Bounds on the spin states of a tetrahedral d⁶ complex

The cluster has eight orbitals and 12 electrons, with model parameters in eV:
- ion A: orbitals xz, yz, xy, z² and x²−y² at ε = −38.2, with xz, yz and xy raised by 0.5; U = 8, J = 0.8
- ligand L: orbitals xz, yz and xy at ε = 0; no interaction
Each atom has Σ εᵢnᵢ + U Σ nᵢ↑nᵢ↓, plus Kanamori's (U − 5J/2)nᵢnⱼ − 2J Sᵢ·Sⱼ + J(c†ᵢ↑c†ᵢ↓cⱼ↓cⱼ↑ + h.c.) for each pair of its orbitals. The hopping −t Σσ (c†ᵢσ cⱼσ + h.c.) has t = 1 for A(xz)–L(xz), A(yz)–L(yz) and A(xy)–L(xy). Ligand orbitals are named after the d orbitals whose symmetry they share.

E(S) is this finite model's lowest energy with total spin S, measured from −138.1 eV, the rounded minimum without hopping. Which spin is lowest, and how much of the Hilbert space does a proof need?

Bounds are rounded outwards (lower ones down, upper ones up, after a tiny safety margin that can shift even round values). Unless stated otherwise, differences and percentages come from the printed numbers, and those marked ≤ are rounded up.

Write n(s) for an atom with n electrons and spin s. The atomic multiplets used below are
- A: 6(2) at −138.1; 6(1) at −135.146; 6(0) at −133.546, −132.727 and −130.654; 7(3/2) at −137.1 and −136.6; 7(1/2) at −134.7, −134.276 and −130.924; 8(1) at −130 and −129.5; 8(0) at −128.4
- L: 0 for any filling

Sort the states of spin S into classes by the multiplet on each atom. If a state's parts have lengths xₖ, then ⟨H⟩ ≥ Σ fₖxₖ² − 2Σ τₖₗxₖxₗ, where fₖ is class k's atomic energy and τₖₗ, for l < k, is the norm of the hopping between two classes. So this comparison matrix's lowest eigenvalue bounds E(S) from below. H also conserves the parity of the electron count in each of {A(xz), L(xz)}, {A(yz), L(yz)}, {A(xy), L(xy)}, A(z²) and A(x²−y²), so each parity sector can have its own matrix, and E(S) is at least the least of their bounds. Numerically a lowest state lies in (even, even, even, even, even) for S = 0, (odd, odd, even, even, even) for S = 1 and (odd, odd, odd, even, odd) for S = 2. There the matrix has 18 classes for S = 0, 17 classes for S = 1 and four classes for S = 2, of which the table lists the main ones.

class | A L | f | τ to earlier rows, S = 0 | τ to earlier rows, S = 1 | τ to earlier rows, S = 2 | x² at the bound, S = 2 | true weight
1 | 6(2) 6(0) | 0 | no such state | no such state | – | 0.640 | 0.640
2 | 7(3/2) 5(1/2) | 1 | no such state | – | no such state | – | –
3 | 7(3/2) 5(1/2) | 1.5 | no such state | no such state | 1.73 to 1 | 0.345 | 0.345
4 | 6(1) 6(0) | 2.954 | no such state | 1.04 to 2 | no such state | – | –
5 | 7(1/2) 5(1/2) | 3.4 | – | 1.16 to 4 | no such state | – | –
6 | 7(1/2) 5(1/2) | 3.824 | – | 1.09 to 4 | no such state | – | –
7 | 6(0) 6(0) | 4.554 | 1.56 to 5, 1.09 to 6 | no such state | no such state | – | –
8 | 6(0) 6(0) | 5.373 | 1.54 to 6 | no such state | no such state | – | –
9 | 7(1/2) 5(1/2) | 7.176 | 0.0385 to 7, 0.0731 to 8 | 0.0385 to 4 | no such state | – | –
10 | 6(0) 6(0) | 7.446 | 0.752 to 5, 0.404 to 6, 1.28 to 9 | no such state | no such state | – | –
11 | 8(1) 4(0) | 8.1 | no such state | 1.63 to 2, 1.00 to 5, 0.698 to 6, 0.513 to 9 | no such state | – | –
12 | 8(1) 4(1) | 8.1 | 1.50 to 5, 1.40 to 6, 1.03 to 9 | 0.816 to 2, 1.22 to 5, 0.570 to 6, 0.419 to 9 | no such state | – | –
13 | 8(1) 4(1) | 8.6 | no such state | no such state | 2.00 to 3 | 0.015 | 0.015
14 | 8(0) 4(0) | 9.7 | 1.66 to 5, 1.04 to 6, 0.765 to 9 | no such state | no such state | – | –
the rest | … | … | … | … | … | 0.00009 | 0.00009

With their entries unrounded, the whole matrices' lowest eigenvalues are at least 0.9425, −0.2411 and −1.2711. Next, keep all states below a cut in f. Alone they give an upper bound. Keeping their coupling to the rest, whose own block is replaced by floors from its comparison matrix, gives a lower bound. For S = 2 the cuts keep 5, 35, 35, 65 and 65 of 70 states. The last row is a verified diagonalization, and the others took 1.1 s in all.

method | E(0) | E(1) | E(2)
classes by charge alone | ≥ 1.264 | ≥ −0.772 | ≥ −1.468
classes by multiplet | ≥ 0.942 | ≥ −0.286 | ≥ −1.272
classes by multiplet and parity | ≥ 0.942 | ≥ −0.242 | ≥ −1.272
cut at 1 eV | ≥ 0.942 | ≥ −0.242 | [−1.272, 0.001]
cut at 3 eV | ≥ 0.942 | [−0.242, 0.551] | [−1.272, −1.137]
cut at 6 eV | [1.032, 2.062] | [−0.242, 0.349] | [−1.272, −1.137]
cut at 10 eV | [1.446, 1.515] | [−0.105, −0.073] | [−1.272, −1.269]
cut at 16 eV | [1.474, 1.498] | [−0.091, −0.076] | [−1.272, −1.269]
all states | [1.4745, 1.4746] | [−0.0900, −0.0899] | [−1.2711, −1.2710]

For S = 2 the multiplet bound in the sector shown is tight to 10⁻⁶ eV before rounding. Finer classes needn't help: for S = 0, splitting the charge classes by multiplet lowers the bound. The ground state is a quintet, and the triplet is 1181.0 to 1181.2 meV higher. Given its upper bound, the rows down to classes by charge alone already exclude the other spins shown.

With every hopping scaled, the bound by multiplet and parity and a numerical eigenvector give these brackets.

factor | E(0) | E(1) | E(2) | width/|E(2)|
0.25 | [3.188, 3.208] | [0.93146, 0.93238] | [−0.11798, −0.11797] | ≤0.01%
0.5 | [2.595, 2.733] | [0.711, 0.726] | [−0.41567, −0.41566] | ≤0.01%
1.5 | [−0.973, 0.041] | [−1.707, −1.284] | [−2.29269, −2.29268] | ≤0.01%
2 | [−3.025, −1.495] | [−3.433, −2.681] | [−3.40881, −3.40880] | ≤0.01%